Diffusion coefficient of a lattice gas whose particles have two internal states

Each site of an infinite chain is empty (0) or holds one particle, in state X or Y. Strings of adjacent sites change at these rates, which add where two rules make the same change:
X0 ⇌ 0X: 2 both ways
XY ⇌ YX: 2 both ways
X0 ⇌ Y0: 1 both ways
0X ⇌ 0Y: 1 both ways
In equilibrium the sites are independent, and 0, X, Y have probabilities 1/7, 3/7, 3/7. Particles are conserved, so there is no gap: if nothing else is conserved, hydrodynamics predicts that a wave of small wave number k relaxes at the rate Dk². Bound the Green–Kubo coefficient D.

Bounds are rounded outwards (lower ones down, upper ones up). Percentages come from the printed bounds, and the one after “at least” is rounded down.

The density is 6/7, and the particle number's variance per site is χ = 6/49. By the Varadhan–Spohn formula, Dχ is the infimum of ΣPc(d + δG)². The sum is over the forward moves, of probability P, rate c and particle displacement d, and δG is the change in any weighted count G of local patterns. G = 0 gives Dχ ≤ (3/49)(2) = 6/49, so D ≤ 1.

Upper bounds. Let N count a pattern, with * for any site. Scaling one count optimally removes b²/A, where b = ΣPc·d·δG and A = ΣPc·δG². For G = N(XY) − N(YX), the flux Pc splits by (d, δG), apart from (0, 0), as (0, −2): 18/2401, (0, −1): 342/2401, (0, 1): 18/343, (1, 0): 96/2401, (1, 1): 144/2401, (1, 2): 54/2401. The distinct gains from a pattern of up to 3 sites that contains no 0, alone or less its mirror image:
G | b | A | D ≤
N(XY) | 18/343 | 702/2401 | 0.9231
N(XXY) | 54/2401 | 0.1694 | 0.9757
N(XY) − N(YX) | 36/343 | 900/2401 | 0.7600
N(XXY) − N(YXX) | 108/2401 | 0.14596 | 0.8868
Together, N(XY) − N(YX) and N(X*Y) − N(Y*X) have A = [[900,−360], [−360,792]]/2401 and b = (36/343, 0). The weights −A⁻¹b = (−77/225, −7/45) remove b·A⁻¹b, and give D ≤ 0.7067.

Lower bounds. Take other reversible rates a, of either sign, on the same moves, such that forward minus backward rates in a window equal h(window less its last site) − h(window less its first). Then ΣPa·δG = 0 for every G, and Cauchy–Schwarz gives Dχ ≥ (ΣPad)²/Σ(Pa²/c).
With each rule padded to 2 sites, take a = 8 for X0→0X (c = 2), 2 for XY→YX (c = 2), −3 for X0→Y0 (c = 1), 3 for 0X→0Y (c = 1). Here c counts only the rules as padded. Then h = 5[X] + 3[Y], where brackets test a pattern. So Dχ ≥ (24/49)²/(24/7), and D ≥ 4/7.
With each rule padded to 4 sites, take a = 12 for 0X00→00X0 (c = 2), 10 for 0X0X→00XX (c = 2), 10 for 0X0Y→00XY (c = 2), 10 for XX00→X0X0 (c = 2), 8 for XX0X→X0XX (c = 2), 8 for XX0Y→X0XY (c = 2), 10 for YX00→Y0X0 (c = 2), 8 for YX0X→Y0XX (c = 2), 8 for YX0Y→Y0XY (c = 2), 2 for 0XY0→0YX0 (c = 2), 2 for 0XYX→0YXX (c = 2), 2 for 0XYY→0YXY (c = 2), 2 for XXY0→XYX0 (c = 2), 2 for XXYX→XYXX (c = 2), 2 for XXYY→XYXY (c = 2), 2 for YXY0→YYX0 (c = 2), 2 for YXYX→YYXX (c = 2), 2 for YXYY→YYXY (c = 2), −1 for 0X00→0Y00 (c = 1), −4 for XX00→XY00 (c = 1), −3 for XX0X→XY0X (c = 1), −3 for XX0Y→XY0Y (c = 1), −4 for YX00→YY00 (c = 1), −3 for YX0X→YY0X (c = 1), −3 for YX0Y→YY0Y (c = 1), 1 for 00X0→00Y0 (c = 1), 4 for 00XX→00YX (c = 1), 4 for 00XY→00YY (c = 1), 3 for X0XX→X0YX (c = 1), 3 for X0XY→X0YY (c = 1), 3 for Y0XX→Y0YX (c = 1), 3 for Y0XY→Y0YY (c = 1), and otherwise 0. Here c counts only the rules as padded. Then h = 11[*X*] − 5[*XX] − 5[*XY] + [*Y*] + 3[*YX] + 3[*YY] + [X*X] + [X*Y] − 5[XX*] + 4[XXX] + 4[XXY] + 3[XY*] − 4[XYX] − 4[XYY] + [Y*X] + [Y*Y] − 5[YX*] + 4[YXX] + 4[YXY] + 3[YY*] − 4[YYX] − 4[YYY]. So Dχ ≥ (180/343)²/(8880/2401), and D ≥ 45/74.

Optimizing over all patterns, or all such rates, within a window:
sites | independent choices of a | D ≥ | D ≤ | seconds
2 | 2 | 0.5714 | 0.7600 | <0.01
3 | 2 | 0.5714 | 0.7023 | 0.01
4 | 8 | 0.6091 | 0.6800 | 0.07
5 | 16 | 0.6114 | 0.6697 | 0.6
6 | 54 | 0.6277 | – | 0.6

So 0.6277 ≤ D ≤ 0.6697, a width of 6.3% of the upper bound. The uncorrelated estimate G = 0 is too high by at least 49%. With the same rates at other densities (a on 5 sites, G on 4):
density | bound from G = 0 | D ≥ | D ≤
2/5 | 1.000 | 0.8619 | 0.8778
2/3 | 1.000 | 0.7319 | 0.7730
18/19 | 1.000 | 0.5435 | 0.6285
54/55 | 1.000 | 0.5153 | 0.6073